Is there a bond in the 10mπ state of NeH¹⁰⁺?

An electron in ℝ³ has H = −½Δ − 10/r_A − 1/r_B in atomic units, with A and B fixed R apart. In ξ = (r_A+r_B)/R and η = (r_B−r_A)/R, the level that becomes 10m in the united atom, 10mπ, has axial angular momentum m = 1, no node in ξ and 8 nodes in η. With its energy E(R), does W = E + 10/R have a well, or dip under its limit at infinite R?

Bounds are rounded outwards (lower ones down, upper ones up), with distances after "good to" rounded up. The percentage and the limit on t come from the printed numbers, and are rounded down.

The levels 2pπ, 3dπ, … differ only in η nodes and never cross. At large R the first 8 go to A's n = 2 to 9, so 10mπ ends at −1/2 on A, with n = 10 and parabolic numbers n₁ = 0, n₂ = 8. There W ≈ −1/2 + 9/R − 12/R² − 285/(2R³) (uncertified), which repels at long range through the charges 1 and 9 of the fragments.

With E = −2p²/R², 2r_Ar_B(H−E) is the sum of X = −∂(ξ²−1)∂ + 1/(ξ²−1) + p²(ξ²−1) − 11Rξ on ξ > 1 and Y = −∂(1−η²)∂ + 1/(1−η²) + p²(1−η²) − 9Rη on |η| < 1. X's lowest eigenvalue α and Y's ninth β grow with p and cancel at the level, so 10mπ lies above a trial energy exactly when α + β > 0 there. On Laguerre and Legendre series, X and Y are diagonal plus a sum of squares. Dropping the squares beyond a cut gives exact floors under α and β, and zeroing the coefficients beyond it gives ceilings. At R = 13, cuts at N Laguerre and L Legendre terms give:
N | L | W ≥ | W ≤ | above −1/2?
2 | 10 | −0.595 | 0.370 | undecided
3 | 12 | −0.224 | 0.196 | yes
3 | 14 | −0.087 | 0.125 | yes
4 | 16 | 0.068 | 0.094 | yes
4 | 18 | 0.087 | 0.090 | yes

By the virial theorem the product RE falls as R grows, with slope −⟨−½Δ⟩. So a floor under E at R keeps W ≥ −1/2 inwards as far as (RE + 10)/(−1/2). From R = 80:
E(80) ≥ −0.515, so RW ≥ 80×(−0.515) + 10 = −31.2, good to 63.
E(63) ≥ −0.52, so RW ≥ 63×(−0.52) + 10 = −22.76, good to 46.
E(46) ≥ −0.53, so RW ≥ 46×(−0.53) + 10 = −14.38, good to 29.
E(29) ≥ −0.559, so RW ≥ 29×(−0.559) + 10 = −6.211, good to 13.
E(13) ≥ −0.68, so RW ≥ 13×(−0.68) + 10 = 1.16, which isn't negative.
These 5 steps (0.1 s) prove W ≥ −1/2 for all R ≤ 80. They exclude neither a well above −1/2 nor one beyond 80. The 9/R alone would allow steps of 9/(1/2) ≈ 18; the first is 17, and the shortest but the last 16.

At R = 13, E ≤ −0.6799 lies at least 0.179 under −1/2, which is at least 23.2% of the repulsion 10/13. Multiplying both charges by t and dividing R by t multiplies E by t² and the repulsion by t³, so 10mπ would dip under its limit for t < 0.232.